Anticommutation bounds for Ising bonds with mixed axes on an 8-site fragment of the body-centred cubic lattice

With Pauli matrices X, Y, Z on 8 sites, H is the sum of
−XᵢXⱼ on i–j = 1–4, 4–6
−ZᵢZⱼ on i–j = 1–2, 1–5, 2–6, 5–6
−2YᵢYⱼ on i–j = 2–7, 3–7, 5–7, 7–8
Bound its lowest eigenvalue E₀.

Bounds, including those on the stars' eigenvalues, are rounded outwards (lower ones down, upper ones up). Percentages come from the printed bounds.

The 10 terms alone give E₀ ≥ −6×1 − 4×2 = −14. If strings P anticommute in pairs, (Σ cP)² = Σ c². Split H into such groups, and add up their minima:
  −X₁X₄ − Z₁Z₅ ≥ −√2
  −X₄X₆ − Z₂Z₆ ≥ −√2
  −Z₁Z₂ − 2Y₂Y₇ ≥ −√5
  −Z₅Z₆ − 2Y₅Y₇ ≥ −√5
  −2Y₃Y₇ ≥ −2
  −2Y₇Y₈ ≥ −2
So E₀ ≥ −2×√2 − 2×√5 − 2×2 ≥ −11.301.

Or split H into stars, each with half of each of one site's bonds. Their lowest eigenvalues are at least −1.119 for {1,6}, −1.415 for {2,5}, −1 for {3,4,8} and −4 for {7}, so E₀ ≥ −12.068.

From above, take a stabilizer state with X₁X₄ = X₄X₆ = Y₂Y₇ = Y₃Y₇ = Y₅Y₇ = Y₇Y₈ = +1. The other 4 terms average 0, as each anticommutes with one of these (Z₁Z₂ with X₁X₄, Z₁Z₅ with X₁X₄, Z₂Z₆ with X₄X₆, Z₅Z₆ with X₄X₆). So E₀ ≤ −4×2 − 2×1 = −10.

Diagonalization certifies −10.77411 ≤ E₀ ≤ −10.77410. Relative to that upper bound, the groups are 4.9% off, the stars 12% and the stabilizer state 7.2%. A moment bound minimizes ⟨H⟩ requiring only ⟨O†O⟩ ≥ 0, for O in the span of 1 and:
  the 24 single Paulis (12 moments after symmetry): no gain over −14
  the 10 terms, knowing only which anticommute (Lovász): E₀ ≥ −11.212, 4.1% off
  the terms, with their true products (16 moments): E₀ ≥ −11.212, 4.1% off
  + all strings on a site or bond (28 moments, 0.1 s): E₀ ≥ −10.815, 0.38% off
  + products of touching terms (51 moments, 0.1 s): E₀ ≥ −10.77411, <0.001% off
  + products of any two terms (61 moments, 0.2 s): E₀ ≥ −10.77411, <0.001% off

Uncertified means of each type of term:
term | Lovász | last relaxation | a ground state
XX | 0.832 | 0.823 | 0.823
ZZ | 0.555 | 0.427 | 0.427
YY | 0.916 | 0.927 | 0.927